Casimir bounds for a Heisenberg magnet in a field on a graph of six sites and six bonds

Site i has spin sᵢ and spin vector Sᵢ (ħ = 1). Enclose the lowest eigenvalue E₀ of
  H = 3S₁·S₂ + 2S₂·S₃ + 4S₃·S₄ + 4S₃·S₅ + 2S₄·S₆ + 2S₅·S₆ − 19Σᵢ Sᵢᶻ, with spin 1/2 on sites 1 and 3; 5/2 on sites 2, 4, 5 and 6

Giving each term its own lowest eigenvalue, E₀ ≥ −1067/4. Larger blocks can do better, and the addition of angular momenta solves some of them.

If the spins of two groups of sites add up to p ≥ q, the scalar product of their spin vectors is at least −q(p + 1). Two groups of sites whose spins add up to p and q have, at total spin S, a scalar product of at least [S(S+1) − p(p+1) − q(q+1)]/2. When a block's field μ equals one of its allowed values of S, S(S+1)/2 − μS is least there. Allowing single bonds to take shares of the field, write H as the sum of the left sides in
  (10/3)(−S₁·S₂) ≥ −25/6
  (19/3)[S₁·S₂ − 3(S₁ + S₂)ᶻ] ≥ (19/3)[(12 − 3/4 − 35/4)/2 − 9] = −589/12
  2S₂·S₃ ≥ −2·(1/2)·(7/2) = −7/2
  (2/3)S₃·S₄ ≥ −(2/3)·(1/2)·(7/2) = −7/6
  (10/3)[S₃·S₄ − 3(S₃ + S₄)ᶻ] ≥ (10/3)[(12 − 3/4 − 35/4)/2 − 9] = −155/6
  S₃·S₅ ≥ −(1/2)·(7/2) = −7/4
  3[S₃·S₅ − 3(S₃ + S₅)ᶻ] ≥ 3[(12 − 3/4 − 35/4)/2 − 9] = −93/4
  S₄·S₆ − 4(S₄ + S₆)ᶻ ≥ (20 − 2·(35/4))/2 − 16 = −59/4
  S₄·S₆ − 5(S₄ + S₆)ᶻ ≥ (30 − 2·(35/4))/2 − 25 = −75/4
  2[S₅·S₆ − 5(S₅ + S₆)ᶻ] ≥ 2[(30 − 2·(35/4))/2 − 25] = −75/2
The shared terms add up: −10/3 + 19/3 = 3 for S₁·S₂; −(19/3)·3 = −19 for S₁ᶻ, S₂ᶻ; 2/3 + 10/3 = 4 for S₃·S₄; −(10/3)·3 − 3·3 = −19 for S₃ᶻ; −(10/3)·3 − 1·4 − 1·5 = −19 for S₄ᶻ; 1 + 3 = 4 for S₃·S₅; −3·3 − 2·5 = −19 for S₅ᶻ; 1 + 1 = 2 for S₄·S₆; −1·4 − 1·5 − 2·5 = −19 for S₆ᶻ. So E₀ ≥ −719/4 = −179.75.

Allowing stars (a site with some of its neighbours), write H as the sum of the left sides in
  (1/2)(−S₁·S₂) ≥ −5/8
  (17/2)(−S₁ᶻ) ≥ −17/4
  (7/2)[S₁·S₂ − 3(S₁ + S₂)ᶻ] ≥ (7/2)[(12 − 3/4 − 35/4)/2 − 9] = −217/8
  S₂·S₃ − 3(S₂ + S₃)ᶻ ≥ (12 − 35/4 − 3/4)/2 − 9 = −31/4
  (7/4)[S₃·S₄ − 3(S₃ + S₄)ᶻ] ≥ (7/4)[(12 − 3/4 − 35/4)/2 − 9] = −217/16
  (7/4)[S₃·S₅ − 3(S₃ + S₅)ᶻ] ≥ −217/16
  (8/5)[S₄·S₆ − 5(S₄ + S₆)ᶻ] ≥ (8/5)[(30 − 2·(35/4))/2 − 25] = −30
  (8/5)[S₅·S₆ − 5(S₅ + S₆)ᶻ] ≥ −30
  (1/2)[S₃·(S₂ + S₄) − (11/2)(S₂ + S₃ + S₄)ᶻ] ≥ (1/2)[(143/4 − 3/4 − 30)/2 − 121/4] = −111/8
  (1/2)[S₃·(S₂ + S₅) − (11/2)(S₂ + S₃ + S₅)ᶻ] ≥ −111/8
  (7/4)S₃·(S₄ + S₅) ≥ −(7/4)·(1/2)·6 = −21/4
  (2/5)[S₆·(S₄ + S₅) − (15/2)(S₄ + S₅ + S₆)ᶻ] ≥ (2/5)[(255/4 − 35/4 − 30)/2 − 225/4] = −35/2
Here −1/2 + 7/2 = 3 for S₁·S₂; −17/2 − (7/2)·3 = −19 for S₁ᶻ; −(7/2)·3 − 1·3 − (1/2)·(11/2) − (1/2)·(11/2) = −19 for S₂ᶻ; 1 + 1/2 + 1/2 = 2 for S₂·S₃; −1·3 − (7/4)·3 − (7/4)·3 − (1/2)·(11/2) − (1/2)·(11/2) = −19 for S₃ᶻ; 7/4 + 1/2 + 7/4 = 4 for S₃·S₄, S₃·S₅; −(7/4)·3 − (8/5)·5 − (1/2)·(11/2) − (2/5)·(15/2) = −19 for S₄ᶻ, S₅ᶻ; 8/5 + 2/5 = 2 for S₄·S₆, S₅·S₆; −(8/5)·5 − (8/5)·5 − (2/5)·(15/2) = −19 for S₆ᶻ. So E₀ ≥ −1419/8 = −177.375. Allowing bipartite blocks (two groups with every bond between them) gains nothing.

For an upper bound, take the state with
  S₄ + S₅ (spin 5) and S₃ coupled to spin 9/2 up, with scalar product −3 and ⟨S₃ᶻ⟩ = −9/22, ⟨S₄ᶻ⟩ = ⟨S₅ᶻ⟩ = 27/11
  S₁ᶻ = 1/2, S₂ᶻ = S₆ᶻ = 5/2
In a group of sites at its largest spin p, Sᵢ acts as sᵢ/p times the group's spin, and an inner bond gives sᵢsⱼ. The moments follow from a rule: if spins p and q are coupled to total spin S with Sᶻ = S, the first has the mean z component [S(S+1) + p(p+1) − q(q+1)]/(2S + 2). A bond between separate factors of the state gives ⟨Sᵢᶻ⟩⟨Sⱼᶻ⟩. This gives ⟨H⟩ = 3·(1/2)·(5/2) + 2·(5/2)·(−9/22) + 4·(−3/2) + 4·(−3/2) + 2·(27/11)·(5/2) + 2·(27/11)·(5/2) − 19·10 = −703/4 = −175.75.

Hence −177.375 ≤ E₀ ≤ −175.75, a gap of 0.92% of the trial energy's depth below the spectrum's mean (at 0). Numerically (uncertified) E₀ ≈ −176.2257, so the lower bound has 71% of the slack.